Six s and d bosons between the U(5), O(6) and SU(3) limits: the lowest L = 2 level

In the interacting boson model of a nucleus, six bosons occupy one s and five d states. With n_d the number of d bosons, d̃_m = (−1)^m d_(−m) and T_k = [d† × d̃] coupled to rank k,
H = 30 n_d − Q·Q + 2 T₃·T₃, Q = d†s + s†d̃ − 0.6 (√7/2) T₂,
in units of the quadrupole strength. Bound E, the lowest energy with angular momentum L = 2.

After allowing for any numerical error, bounds are rounded outwards (lower ones down, upper ones up), and gaps come from the printed numbers. In the pair matrices, diagonal elements are rounded down, and the others away from zero.

Q = 0.4 Q′ + 0.6 Q″ mixes generators of O(6) and SU(3), so Q·Q = 0.4 Q′·Q′ + 0.6 Q″·Q″ − 0.42 T₂·T₂. In the labels σ of O(6) and τ of O(5), Q′·Q′ = σ(σ + 4) − τ(τ + 3), while Q″·Q″ = C/2 − 3L(L + 1)/8 with the SU(3) Casimir C = λ² + μ² + λμ + 3λ + 3μ, and T₂·T₂ = [4n_d(n_d + 5) − 4τ(τ + 3) + L(L + 1)]/14. Also T₃·T₃ = τ(τ + 3)/2 − L(L + 1)/10. So at L = 2, H = f − 0.4 σ(σ + 4) − 0.3 C, with f = 30.6 n_d + 0.12 n_d² + 1.28 τ(τ + 3) + 0.33, and E is at least the sum of the parts' minima. This L allows τ = 1, 2, 4, 5 with n_d = τ, τ + 2, …, and f is least at n_d = 1, τ = 1. With σ ≤ 6 and C ≤ 12·15 (at λ = 12, μ = 0), E ≥ 36.17 − 24 − 54 ≥ −41.83. The first two parts both conserve τ, and together are tridiagonal in n_d, since σ(σ + 4) = 6·10 − P†P with P = d̃·d̃ − s². At τ = 1 the diagonal is (20.17, 82.33, 151.85) and the off-diagonal −0.4·(√280, √216), with no eigenvalue below 19.45. Next, τ = 2 has none below 55.08, τ = 4 none below 137.17 and τ = 5 none below 183.53. So E ≥ 19.45 − 54 ≥ −34.55.

H is also a sum over 15 pairs, once one-body terms are shared among 5 partners. On the pair states (s², d²) of spin 0, (sd, d²) of spin 2 and d² of spin 4, the pair Hamiltonian, rounded so that its lowest eigenvalues can only fall, is [−2, −4.4722; −4.4722, 5.608], [3.234, 2.245; 2.245, 15.938] and 12.508, with lowest eigenvalues ≥ −4.0672, 2.8489 and 12.508. So E ≥ 15·(−4.0672) ≥ −61.01. Fixing ⟨L·L⟩ = 6 gives −34.35. That optimum is no state, since its unrounded moments give ⟨T₃·T₃⟩ ≈ −0.36.

Squares of one-body operators can't be negative, so they can be subtracted from H first, as can any multiple of L·L − 6, which vanishes in this sector. The best choice, rounded, is O₁†·O₁ + 1.32 (L·L − 6), with O₁ = −0.3 d†s + 1.7 s†d̃ + 0.1 (√7/2) T₂. The pair matrices become [−1.652, −2.1914; −2.1914, 17.61], [−1.4735, 1.9831; 1.9831, 20.0625] and −1.865, with lowest eigenvalues ≥ −1.8982, −1.6546 and −1.865. So E ≥ 15·(−1.8982) ≥ −28.48. Unrounded, the bound is −28.15. Reoptimized, it falls to −33.44 without the squares of rank 2, while any other one kind can be left out to these digits.

The lowest L = 2 states of the three symmetry limits, and diagonalization (41 states), give upper bounds. The relaxations' moments are uncertified.
source | bound on E | ⟨n_d⟩ | ⟨n_d²⟩ | ⟨Q·Q⟩ | ⟨T₃·T₃⟩
U(5) vibrator | ≤ −3.82 | 1.00 | 1.00 | 36.63 | 1.40
O(6) γ-soft rotor | ≤ 16.59 | 2.43 | 7.43 | 59.07 | 1.40
SU(3) rotor | ≤ 51.57 | 3.73 | 15.38 | 68.10 | 3.93
diagonalization | ≤ −9.74 | 1.20 | 1.79 | 48.79 | 1.50
with squares (30 ms) | ≥ −28.15 | 0.43 | 1.89 | 41.85 | 0.40
pairs and L·L (20 ms) | ≥ −34.35 | 0.63 | 3.79 | 52.56 | −0.36
So −28.15 ≤ E ≤ −9.74, with the lower bound from the unrounded squares, which aren't printed. Relative to the quadrupole energy 48.79, the gaps are 66% for the separate Casimirs, 51% for the tridiagonal bound, 50% for pairs with ⟨L·L⟩ fixed and 38% with squares. Those last two fix only the mean of L·L, and mixing 1/26 of the true L = 12 level into the L = 0 one meets that at the energy (1/26)·187.62 + (25/26)·(−35.87) ≈ −27.27, which no positivity condition could exclude.

Two lower bounds and the upper bound, for even L up to 8:
L | tridiagonal | with squares | E ≤
0 | −66.82 | −36.03 | −35.87
2 | −34.55 | −28.15 | −9.74
4 | 1.85 | −9.70 | 21.02
6 | 42.32 | 20.06 | 56.36
8 | 86.80 | 63.32 | 96.04
E(2) − E(0) lies between 7.72 and 26.29, and the ratio [E(4) − E(0)]/[E(2) − E(0)] between 1.44 and 7.37.